Sharing the kinetic energy among the terms of the Cornell potential for bottom–charm mesons

In the continuum in three dimensions, H = −0.4∇² + V(r), in GeV and GeV⁻¹, for a reduced mass of 1.25, with V(r) = −0.4/r + 0.2r. Bound the lowest level E for ℓ = 0, ℓ = 1 and ℓ = 3 by splitting H into two one-term problems. Errors, in brackets, are relative to the kinetic energy.

Bounds are rounded outwards (lower ones down, upper ones up), and the scaled levels ε are rounded down. Errors come from the printed numbers.

Give each term a share x of T = −0.4∇². The lowest level of a sum is at least the sum of the lowest levels, which by scaling are 0.4ε/x for −0.4/r and 0.4·0.5^(2/3) x^(1/3) ε for 0.2r. Each ε is the level for coefficients of unit size. It depends on λ, where the centrifugal term is (λ² − ¼)/r². For −1/r, ε = −1/(1 + 2λ)². Validated node counts bound ε from below in the other cases. The best shares make ⟨T⟩ equal in the pieces' own ground states. Next, λ²/r² can have its own shares y, so that a piece's kinetic part is proportional to x(−d²/dr² − 1/(4r²)) + yλ²/r², and its own λ is λ√(y/x). The best y make the pieces agree on ⟨1/r²⟩ too. Moments are uncertified, as is a piece's slack, which is its energy in the true state minus its lowest level. Errors are measured from the middle of the true level's interval.

For ℓ = 0, λ = 0.5, and the true level has 0.280626 < E < 0.280627, ⟨T⟩ ≈ 0.333 and ⟨1/r²⟩ ≈ 1.43. With ε = −0.25 and 2.3381, equal shares give −0.2000 + 0.4676, or E ≥ 0.267 (4.1%), and ⟨T⟩ ≈ 0.400 and 0.312. Shares 0.548 and 0.452 give −0.1825 + 0.4522, or E ≥ 0.269 (3.5%), with ⟨T⟩ ≈ 0.333 and 0.333, and ⟨1/r²⟩ ≈ 1.66 and 1.20. With both kinds of share:
term | x | y | own λ | ε | level | ⟨1/r²⟩ | share of slack
−0.4/r | 0.42 | 0.699 | 0.64504 | −0.190679 | −0.18160 | 1.46 | 59%
0.2r | 0.58 | 0.301 | 0.36020 | 2.1782 | 0.45773 | 1.46 | 41%
This sums to E ≥ 0.2761 (1.4%), so y removes 61% of the error. The radial function exp(−½(r/b)²) has ⟨H⟩ ≈ 0.6/b² − 0.451352/b + 0.225676b. At b = 1.37 that is 0.3197 − 0.3295 + 0.3092, so E ≤ 0.300 (5.8%). The radial function exp(−½(r/b)^1.4) has ⟨H⟩ ≈ 0.2864525/b² − 0.331531/b + 0.3292952b. At b = 0.93 that is 0.331197 − 0.356485 + 0.306245, so E ≤ 0.28096 (0.10%).

For ℓ = 1, λ = 1.5, and the true level has 0.6748781 < E < 0.6748782, ⟨T⟩ ≈ 0.346 and ⟨1/r²⟩ ≈ 0.253. With ε = −0.0625 and 3.36125, equal shares give −0.0500 + 0.6723, or E ≥ 0.622 (15%), and ⟨T⟩ ≈ 0.100 and 0.448. Shares 0.268 and 0.732 give −0.09328 + 0.76333, or E ≥ 0.6700 (1.4%), with ⟨T⟩ ≈ 0.348 and 0.348, and ⟨1/r²⟩ ≈ 0.290 and 0.244. With both kinds of share:
term | x | y | own λ | ε | level | ⟨1/r²⟩
−0.4/r | 0.14 | 0.328 | 2.2960 | −0.03198 | −0.091371 | 0.254
0.2r | 0.86 | 0.672 | 1.3259 | 3.19518 | 0.765658 | 0.254
This sums to E ≥ 0.67428 (0.17%), so y removes 88% of the error. The radial function r exp(−½(r/b)^1.6) has ⟨H⟩ ≈ 0.5844285/b² − 0.236185/b + 0.39291814b. At b = 1.3 that is 0.3458157 − 0.1816808 + 0.5107936, so E ≤ 0.674929 (0.015%).

For ℓ = 3, λ = 3.5, and the true level has 1.1693685 < E < 1.1693686, ⟨T⟩ ≈ 0.460 and ⟨1/r²⟩ ≈ 0.0758. With ε = −0.015625 and 5.05092, equal shares give −0.0125 + 1.0102, or E ≥ 0.997 (37%), and ⟨T⟩ ≈ 0.0250 and 0.673. Shares 0.116 and 0.884 give −0.05388 + 1.22150, or E ≥ 1.1676 (0.38%), with ⟨T⟩ ≈ 0.464 and 0.461, and ⟨1/r²⟩ ≈ 0.0829 and 0.0752. With both kinds of share:
term | x | y | own λ | ε | level | ⟨1/r²⟩
−0.4/r | 0.047 | 0.131 | 5.8433 | −0.00621321 | −0.0528784 | 0.0759
0.2r | 0.953 | 0.869 | 3.3422 | 4.92865 | 1.2221718 | 0.0759
This sums to E ≥ 1.169293 (0.016%), so y removes 96% of the error. The radial function r³ exp(−½(r/b)^1.7) has ⟨H⟩ ≈ 1.124937/b² − 0.164997/b + 0.52110484b. At b = 1.56 that is 0.4622522 − 0.1057673 + 0.8129236, so E ≤ 1.169409 (0.0088%).